A particle in a polyomino of 21 squares

· A B · · ·
· C D E F ·
G H I J K ·
L M N O P Q
R S T U · ·

A to U are unit squares. Bound the lowest eigenvalue λ of the continuum −∇² in the lettered region, with ψ = 0 on its walls. How much does λ rise when one square is removed?

Bounds, including those on each rise, are rounded outwards (lower ones down, upper ones up). Gaps and rises come from the printed bounds.

Enlarging the region lowers λ, so the enclosing 6×5 box gives λ ≥ π²(1/36 + 1/25) ≥ 0.6689. Rounding it into a disc of the same area 21 also lowers it (Faber–Krahn), so λ ≥ 2.4048²π/21 ≥ 0.8651. Along a wall-to-wall chord of length ℓ, the kinetic energy is at least π²/ℓ² per unit probability. Summed over the axis-parallel chords through a point, 1/ℓ² is 1/36 + 1/25 = 61/900 in M and N; 1/25 + 1/25 = 2/25 in H and I; 1/36 + 1/16 = 13/144 in O; 1/25 + 1/16 = 41/400 in C, D, J, S and T; 1/16 + 1/16 = 1/8 in E and U; 1/36 + 1/9 = 5/36 in L and P; and no less in A, B, F, G, K, Q and R. So λ ≥ 61π²/900 ≥ 0.6689.

The inscribed 4×3 rectangle CDEFHIJKMNOP gives λ ≤ 25π²/144 ≤ 1.714. A better trial state mixes the normalized ground states of four rectangles, each extended by zero: u₁ on CDEFHIJKMNOP (4×3, level 1.714), u₂ on GHIJLMNORSTU (4×3, level 1.714), u₃ on ABCDHIMNST (2×5, level 2.863) and u₄ on GHIJKLMNOP (5×2, level 2.863). Where they overlap, (∫uᵢuⱼ, ∫∇uᵢ·∇uⱼ) is (0.460, 0.163) for u₁u₂; (0.543, 0.550) for u₁u₃; (0.754, 1.12) for u₁u₄ and u₂u₄; (0.622, 0.630) for u₂u₃; (0.545, 0.429) for u₃u₄. These are rounded to the safe side, and ψ = 10u₁ + 10u₂ + u₃ − 2u₄ has ∫ψ² ≥ 257.8 and ∫|∇ψ|² ≤ 321.999, so λ ≤ 1.250.

Hersch's method gives each shared edge its own number p, and adds p∫ψ² over that edge to the energy on one side and −p∫ψ² on the other, which changes nothing in total. Each square then separates into intervals with these Robin coefficients at their ends (∞ at walls), and λ is at least the lowest square's level. The table gives each interval's two coefficients and its ground state, with rounded constants and coordinates measured within the square, and adds up the exact levels, each rounded down.

square | x ends: ground state | y ends: ground state | level ≥
A | (∞, −0.6): sin(1.05x) | (−1.02, ∞): sinh(0.245(1−y)) | 1.108 − 0.061 = 1.047
B | (0.6, ∞): sin(1.88(1−x)) | (−1.71, ∞): sinh(1.57(1−y)) | 3.533 − 2.457 = 1.076
C | (∞, −0.38): sin(1.28x) | (−0.82, 1.02): sinh(0.773(1−y) + 0.99) | 1.645 − 0.599 = 1.046
D | (0.38, 0.51): cos(0.908x − 0.40) | (−0.52, 1.71): sin(0.463(1−y) + 0.26) | 0.824 + 0.214 = 1.038
E | (−0.51, 0.9): sinh(0.247(1−x) + 0.28) | (−0.6, ∞): sin(1.05(1−y)) | −0.062 + 1.108 = 1.046
F | (−0.9, ∞): sin(0.542(1−x)) | (−0.73, ∞): sin(0.876(1−y)) | 0.294 + 0.767 = 1.061
G | (∞, −1.39): sinh(1.12x) | (−0.08, ∞): sin(1.52(1−y)) | −1.266 + 2.304 = 1.038
H | (1.39, −0.32): sin(0.676x + 0.45) | (−0.04, 0.82): cos(0.767y + 0.052) | 0.457 + 0.587 = 1.044
I | (0.32, 0.23): cos(0.724x − 0.42) | (0.07, 0.52): cos(0.721y − 0.097) | 0.524 + 0.520 = 1.044
J | (−0.23, 0.87): cos(0.601x + 0.37) | (0.17, 0.6): cos(0.829y − 0.20) | 0.360 + 0.687 = 1.047
K | (−0.87, ∞): sin(0.616(1−x)) | (0.07, 0.73): cos(0.816y − 0.086) | 0.380 + 0.665 = 1.045
L | (∞, −0.88): sin(0.593x) | (0.77, 0.08): cos(0.838y − 0.74) | 0.351 + 0.702 = 1.053
M | (0.88, −0.22): cos(0.617x − 0.96) | (0.78, 0.04): cos(0.814y − 0.76) | 0.380 + 0.661 = 1.041
N | (0.22, 0.3): cos(0.705x − 0.30) | (0.81, −0.07): cos(0.738y − 0.83) | 0.496 + 0.543 = 1.039
O | (−0.3, 1.24): sin(0.655(1−x) + 0.49) | (1.21, −0.17): sin(0.783y + 0.57) | 0.429 + 0.612 = 1.041
P | (−1.24, 2.98): sinh(1.13(1−x) + 0.40) | (∞, −0.07): sin(1.52y) | −1.273 + 2.325 = 1.052
Q | (−2.98, ∞): sinh(2.96(1−x)) | (∞, ∞): sin(πy) | −8.787 + 9.869 = 1.082
R | (∞, −0.87): sin(0.616x) | (∞, −0.77): sin(0.812y) | 0.380 + 0.659 = 1.039
S | (0.87, −0.18): cos(0.657x − 0.92) | (∞, −0.78): sin(0.795y) | 0.431 + 0.631 = 1.062
T | (0.18, 0.35): cos(0.708x − 0.25) | (∞, −0.81): sin(0.741y) | 0.501 + 0.548 = 1.049
U | (−0.35, ∞): sin(1.31(1−x)) | (∞, −1.21): sinh(0.811y) | 1.715 − 0.658 = 1.057

Hence λ ≥ 1.038, set by D and G. Subdividing tightens this. Each row below uses the optimal p on its grid for the lower bound, and Rayleigh–Ritz with piecewise biquadratic functions for the upper one. Graded parts grow as 1:3:5:… from both ends.

parts per side | numbers p | functions | lower | upper | gap/upper | time
1 | 31 | 63 | 1.044 | 1.103 | 5.3% | 8 ms
2 equal | 146 | 293 | 1.066 | 1.097 | 2.8% | 20 ms
4 equal | 628 | 1257 | 1.080 | 1.094 | 1.3% | 50 ms
8 equal | 2600 | 5201 | 1.0868 | 1.0930 | 0.57% | 0.2 s
8 graded | 2600 | 5201 | 1.0891 | 1.0925 | 0.31% | 0.2 s
16 graded | 10576 | 21153 | 1.09140 | 1.09232 | 0.084% | 1.2 s

The certificate's 1.038 closes 76% of the gap between Faber–Krahn's 0.8651 and the upper bound 1.09232.

Removing a square can only raise λ. The same method encloses the new level, here for seven of the squares, favouring the well-occupied ones, beside the (uncertified) probability that each held before. Rises are measured from [1.09140, 1.09232].

removed | probability | lower | upper | rise
C | 2.5% | 1.324 | 1.328 | 21% to 22%
I | 18% | 2.447 | 2.453 | 124% to 125%
J | 12% | 1.701 | 1.705 | 55% to 57%
M | 10% | 1.624 | 1.629 | 48% to 50%
N | 16% | 2.171 | 2.179 | 98% to 100%
O | 8.4% | 1.653 | 1.658 | 51% to 52%
T | 3.3% | 1.385 | 1.389 | 26% to 28%